Bound states of a waveguide dead end with one lead

· · · A · B · ·
· · C D E F G H
I J K · L · · ↓
· M · · · · · ·

The lettered columns are 4, 4, 3, 3, 3, 4, 5 and 5 wide, and the rows, from the top, 4, 5, 4 and 4 high. The arrow continues its row or column to infinity. With hard walls, bound the eigenvalues λₙ of −∇² below the continuum.

Bounds are rounded outwards (lower ones down, upper ones up). Gaps and binding energies come from the printed numbers.

The lead is 5 wide, so the continuum's edge is π²/25 = 0.3947842. Hersch's method gives each shared border its own number p, and adds p∫ψ² over that border to the energy on one side and −p∫ψ² on the other, which changes nothing in total. Each piece then separates into intervals with these Robin coefficients at their ends (∞ at walls), and λ₁ is at least the lowest piece's level. The table gives each interval's two coefficients and its ground state, with rounded constants and coordinates measured within the piece, and adds up the exact levels, each rounded down.

piece | x ends: ground state | y ends: ground state | level ≥
A | (∞, ∞): sin(πx/3) | (−0.89, ∞): sinh(0.889(4−y)) | 1.096 − 0.790 = 0.306
B | (∞, ∞): sin(πx/4) | (−0.58, ∞): sinh(0.568(4−y)) | 0.616 − 0.323 = 0.293
C | (∞, −0.24): sin(0.297x) | (0.4, ∞): sin(0.458(5−y)) | 0.088 + 0.209 = 0.297
D | (0.24, −0.09): sin(0.157x + 0.58) | (∞, 0.89): sin(0.522y) | 0.024 + 0.272 = 0.296
E | (0.09, −0.01): cos(0.154x − 0.53) | (0.89, ∞): sin(0.522(5−y)) | 0.023 + 0.272 = 0.295
F | (0.01, 0.29): cos(0.234x − 0.043) | (∞, 0.58): sin(0.488y) | 0.054 + 0.238 = 0.292
G | (−0.29, −0.01): cosh(0.317(5−x) − 0.032) | (∞, ∞): sin(πy/5) | −0.101 + 0.394 = 0.293
H | (0.01, ∞): sin(0.320(5−x)) | (0.31, ∞): sin(0.437(5−y)) | 0.102 + 0.191 = 0.293
I | (∞, −0.58): sinh(0.568x) | (∞, ∞): sin(πy/4) | −0.323 + 0.616 = 0.293
J | (0.58, −0.26): sinh(0.224x + 0.41) | (0.58, ∞): sin(0.587(4−y)) | −0.051 + 0.345 = 0.294
K | (0.26, ∞): sin(0.650(3−x)) | (∞, −0.4): sinh(0.356y) | 0.422 − 0.127 = 0.295
L | (∞, ∞): sin(πx/3) | (∞, −0.89): sinh(0.889y) | 1.096 − 0.790 = 0.306
M | (∞, ∞): sin(πx/4) | (∞, −0.58): sinh(0.568y) | 0.616 − 0.323 = 0.293

The lead at H, with p = −0.31, has π²/25 − 0.31² ≥ 0.298. So λ₁ ≥ 0.292.

Cutting off a lead 1.5 widths down with a Robin wall of coefficient κ leaves a tail that costs at least its threshold minus κ². So λₙ is at least the smaller of that and the cut region's n-th level, which finite elements bound by Lehmann–Goerisch. The same functions, with tails that decay at the rate κ, give upper bounds. Binding is the edge minus the upper bound.

n | κ | lower | upper | binding/edge | gap/binding
1 | 0.2423 | 0.336000 | 0.336028 | 14.9% | 0.048%
2 | 0.146 | 0.373449 | 0.373461 | 5.40% | 0.056%

Neumann cuts at the arrows' tails leave level 3 at or above 0.4439, so exactly two levels lie below the edge. The maps give the trial probabilities in percent (uncertified), with the sign of ψ, or ± where both signs matter.

n = 1, with 2% in the lead:
 ·  ·  · <1  ·  3  ·  ·
 ·  ·  2 11 24 39 14  5
<1 <1 <1  · <1  ·  ·  ·
 · <1  ·  ·  ·  ·  ·  ·

n = 2, with 31% in the lead:
  ·   ·   ·  <1   ·  <1   ·   ·
  ·   ·  −1  −5  −7  −3 +12 +41
 <1  <1  <1   ·  <1   ·   ·   ·
  ·  <1   ·   ·   ·   ·   ·   ·